Three to six bosons of nucleon mass with a Yukawa force: energy bounds

N bosons of nucleon mass move in the three-dimensional continuum at zero total momentum, with H = Σpᵢ²/2m + Σv(rᵢⱼ) and
v(r) = −66.2 exp(−r)/r.
Energies are in MeV and lengths in fm, with ħ²/m = 41.47. N = 3 and 4 model the triton and ⁴He, whose spin and isospin allow a symmetric function of space; N = 5 and 6 are not nuclei. Bound the ground-state energy E for N = 3 to 6, and decide which clusters are stable.

Bounds and ranges are rounded outwards (lower ends down, upper ends up), with pair levels rounded down, and ⟨h⟩ and its terms up. Percentages come from the printed numbers, and those after ≤ are rounded up.

Pair bounds. E is at least the number of pairs times the lowest level of h = −a∇² + v. Dropping each pair's overall motion gives a = 41.47/(N − 1); the Hall–Post identity Σ(pᵢ − pⱼ)² = NΣpᵢ² − (Σpᵢ)² drops nothing and gives a = 82.94/N. From above, exp(−Σrᵢⱼ²/2Ns) gives each pair ⟨h⟩ = 3a/4s + ⟨v⟩. Percentages are gaps to the best upper bound, relative to its size.

N = 3. With a = 20.735, E ≥ 3 × (−10.19) = −30.57 (594%); with a ≈ 27.65, E ≥ 3 × (−2.92) = −8.76 (99%, 0.01 s). No s was found that makes ⟨h⟩ negative.

N = 4. With a ≈ 13.82, E ≥ 6 × (−29.95) = −179.70 (340%); with a = 20.735, E ≥ 6 × (−10.19) = −61.14 (50%, 0.01 s). At s = 0.645, E ≤ 6 × (24.12 − 27.20) = −18.48; a function of Σrᵢⱼ² reaches −31.78.

N = 5. With a ≈ 10.37, E ≥ 10 × (−52.7) = −527.0 (270%); with a = 16.588, E ≥ 10 × (−19.5) = −195.0 (37%, 0.01 s). At s = 0.321, E ≤ 10 × (38.76 − 48.84) = −100.80; a function of Σrᵢⱼ² reaches −122.98.

N = 6. With a = 8.294, E ≥ 15 × (−76.8) = −1152.0 (236%); with a ≈ 13.82, E ≥ 15 × (−30.0) = −450.0 (31%, <0.01 s). At s = 0.198, E ≤ 15 × (52.37 − 70.73) = −275.40; a function of Σrᵢⱼ² reaches −308.26.

Upper bounds from sums of K Gaussians exp(−Σcᵢⱼrᵢⱼ²), symmetrized as needed:
system | K | E ≤ | gap to the best lower bound | time
N = 3 | 4 | −4.040 | 107% | 0.1 s
N = 3 | 12 | −4.400 | 99% | 0.3 s
N = 3 | 32 | −4.408 | 99% | 1.9 s
N = 4 | 1 | −18.59 | 104% | 0.01 s
N = 4 | 4 | −40.32 | 51% | 0.2 s
N = 4 | 10 | −40.84 | 50% | 0.8 s
N = 4 | 24 | −40.88 | 50% | 6.9 s
N = 5 | 1 | −100.8 | 66% | 0.03 s
N = 5 | 2 | −139.1 | 39% | 0.5 s
N = 5 | 6 | −142.3 | 37% | 4.1 s
N = 5 | 14 | −142.6 | 37% | 28 s
N = 6 | 1 | −275.5 | 51% | 0.2 s
N = 6 | 2 | −338.7 | 32% | 6.2 s
N = 6 | 4 | −342.3 | 31% | 24 s
N = 6 | 7 | −343.0 | 31% | 85 s
Bases with ⟨H⟩ ≥ 0 are left out. Temple's inequality is not used, as it needs ⟨H²⟩, which for this potential and these states was not available in closed form.

Uncertified moments, in h's lowest level / in the last trial state:
N | ⟨T⟩ | rms r | R: probability of r < R
3 | 51.13 / 41.82 | 2.802 / 2.832 | 0.67: 0.099 / 0.070; 1.9: 0.512 / 0.464; 5.5: 0.951 / 0.955
4 | 204.2 / 177.7 | 1.510 / 1.437 | 0.42: 0.100 / 0.069; 1.1: 0.511 / 0.478; 2.8: 0.946 / 0.968
5 | 498.9 / 439.1 | 1.068 / 1.011 | 0.31: 0.098 / 0.065; 0.78: 0.495 / 0.460; 2: 0.951 / 0.975
6 | 976.0 / 861.5 | 0.8361 / 0.7902 | 0.25: 0.099 / 0.064; 0.62: 0.496 / 0.459; 1.5: 0.943 / 0.971
Dividing ⟨h⟩'s excess by h's even-parity gap bounds the chance that a pair is outside that level: (−1.469 + 2.92)/2.92 ≤ 50% for N = 3, (−6.813 + 10.19)/10.19 ≤ 34% for N = 4, (−14.26 + 19.5)/19.5 ≤ 27% for N = 5 and (−22.86 + 30.0)/30.0 ≤ 24% for N = 6.

Results. Two particles do not bind. For N = 3, −8.76 ≤ E ≤ −4.408: bound although no part of it is. For N = 4, −61.14 ≤ E ≤ −40.88: it is 32 to 57 MeV below its lowest break-up threshold. For N = 5, −195.0 ≤ E ≤ −142.6: it is 81 to 155 MeV below its lowest break-up threshold. For N = 6, −450.0 ≤ E ≤ −343.0: it is 148 to 308 MeV below its lowest break-up threshold.